Exactly solvable pieces for the spin-1/2 Heisenberg model on a 1/4-depleted diamond lattice, J = (1/4, 1, 1/2)

Spins 1/2 sit on an infinite diamond lattice with 1/4 of its sites removed. Its 3D cell has six sites (A1, A2, B1 to B4), and B4(0,0,1) is B4 shifted by (0,0,1) cells. Each cell's ten bonds form three symmetry classes:
class 1, J₁ = 1/4: A1–B1, A1–B2, A2–B3, A2–B4 (making three-site paths)
class 2, J₂ = 1: B1–B4(0,0,1), B1–B4(1,0,1), B2–B3(0,−1,0), B2–B3(1,−1,0) (making chains)
class 3, J₃ = 1/2: A1–A2, A1–A2(1,0,0) (making chains)
H = Σ J Sᵢ·Sⱼ counts each bond once, with ħ = 1. Bound the ground-state energy per site, e.

Decimal bounds are rounded outwards (lower ones down, upper ones up). Gaps and percentages come from the printed numbers.

Let cₖ be the mean of ⟨S·S⟩ over class k. The classes have 2/3, 2/3 and 1/3 bonds per site, so e = (1/6)c₁ + (2/3)c₂ + (1/6)c₃. An operator inequality on a small piece, averaged over its symmetry copies, constrains c₁, c₂ and c₃ in any state. Minimizing e under such constraints gives a lower bound. A piece's sites are numbered as listed, and a sum of spins shares its letter with its quantum number.

Single bonds allow −3/4 ≤ c₁, c₂, c₃ ≤ 1/4, so e ≥ −3/4, with the optimum c = (−3/4, −3/4, −3/4).

Stars.
(a) On the two-arm star {B1, B4(0,0,1), B4(1,0,1)}, K = S₂+S₃ and T = S₁+K give S₁·K = (1/2)T(T+1) − (1/2)K(K+1) − 3/8, with minimum −1 at (K, T) = (1, 1/2) (next 0 at (0, 1/2), then 1/2 at (1, 3/2)). Its two bonds of class 2 give 2c₂ ≥ −1, which the last optimum's −3/2 violates.
(b) On the three-arm star {A1, A2, B1, A2(1,0,0)}, K = S₂+S₃+S₄ and T = S₁+K give S₁·K = (1/2)T(T+1) − (1/2)K(K+1) − 3/8, with minimum −5/4 at (K, T) = (3/2, 1) (next −3/4 at (1/2, 0), then 1/4 at (1/2, 1)). Its bonds 1–3 (class 1) and 1–2, 1–4 (class 3) give c₁ + 2c₃ ≥ −5/4, which the last optimum's −9/4 violates.
(c) The three-arm star {B1, A1, B4(0,0,1), B4(1,0,1)} has the levels of (b). Its bonds 1–2 (class 1) and 1–3, 1–4 (class 2) give c₁ + 2c₂ ≥ −5/4, which the last optimum's −9/4 violates.
By (a), (b) and (c), e = (1/4)(2c₂) + (1/12)(c₁ + 2c₃) + (1/12)(c₁ + 2c₂) ≥ −1/4 − 5/48 − 5/48 = −11/24, now at c = (−1/4, −1/2, −1/2).

Trial states give upper bounds.
Put A2, B1 and B2 down and A1, B3 and B4 up in every cell. Then 4 of 4, 4 of 4 and 2 of 2 bonds are antiparallel, so c = (−1/4, −1/4, −1/4) and e ≤ −1/4 = −0.25.
On each antiparallel bond of class 2 or 3, with i up and j down, now apply exp(−2iθ SˣᵢSʸⱼ), and write s = sin θ, u = cos θ. These gates commute, and a partner of spin S shortens a site's mean spin by u^(2S). Summing 2S over a site's partners gives m = 2. With g = uᵐ⁻¹, a gated bond's ⟨S·S⟩ is multiplied by gᵢgⱼ + s(gᵢ + gⱼ), and any other's by u^(2S) for each partner that its ends don't share:
  c₁ = −(1/4)u⁴
  c₂ = −(1/4)u² − (1/2)su
  c₃ = −(1/4)u² − (1/2)su
At s = 0.48, c ≈ (−0.1481, −0.4029, −0.4029) and e ≤ −0.3604.
Or isolate the bond {A1, A2} and the bonds {B1, B4(0,0,1)} and {B2, B3(0,−1,0)}, repeated in every cell. Rotation-averaged ground states make all other bonds vanish. So e ≤ (−3/8 − 2 × 3/4)/6 = −5/16 = −0.3125.

Each row keeps the pieces above it, except in the last column. Gaps run from the exact fractions above to the −0.3604 of the gated state, relative to its magnitude.
pieces added | inequalities kept for these pieces (the strongest for each left side) | e ≥ | gap | e ≥ from these and single bonds
single bonds | 6 | −0.7500 | 108% | −0.7500
stars | 8 | −0.4584 | 27% | −0.4584
Of the inequalities kept in all rows together, five aren't printed above, as no bound in the table needs them.

So −0.4584 ≤ e ≤ −0.3604. The gated state leaves slack 0.1942 in (a), 0.2961 in (b) and 0.2961 in (c). Multiplied by 1/4, 1/12 and 1/12, that is 50%, 25% and 25% of the gap of 0.0980. With e ≤ −0.3604, the inequalities above force c₁ ≥ −0.642; −0.500 ≤ c₂ ≤ −0.304; c₃ ≤ 0.088. Separable pairs have c₂ ≥ −1/4, so there are entangled bonds in class 2.

Varying J₁ alone also uses:
  2c₃ ≥ −1, from equal weights on the two-arm star {A1, A2, A2(1,0,0)}
  2c₁ ≥ −1, from equal weights on the two-arm star {A1, B1, B2}
  2c₁ + 2c₃ ≥ −3/2, from equal weights on the four-arm star {A1, A2, B1, B2, A2(1,0,0)}
The bound is then a broken line:
J₁ | optimal c | e ≥
0 to 3/4 | (−1/4, −1/2, −1/2) | −5/12 − (1/6)J₁
3/4 to 2 | (−1/2, −3/8, −1/4) | −7/24 − (1/3)J₁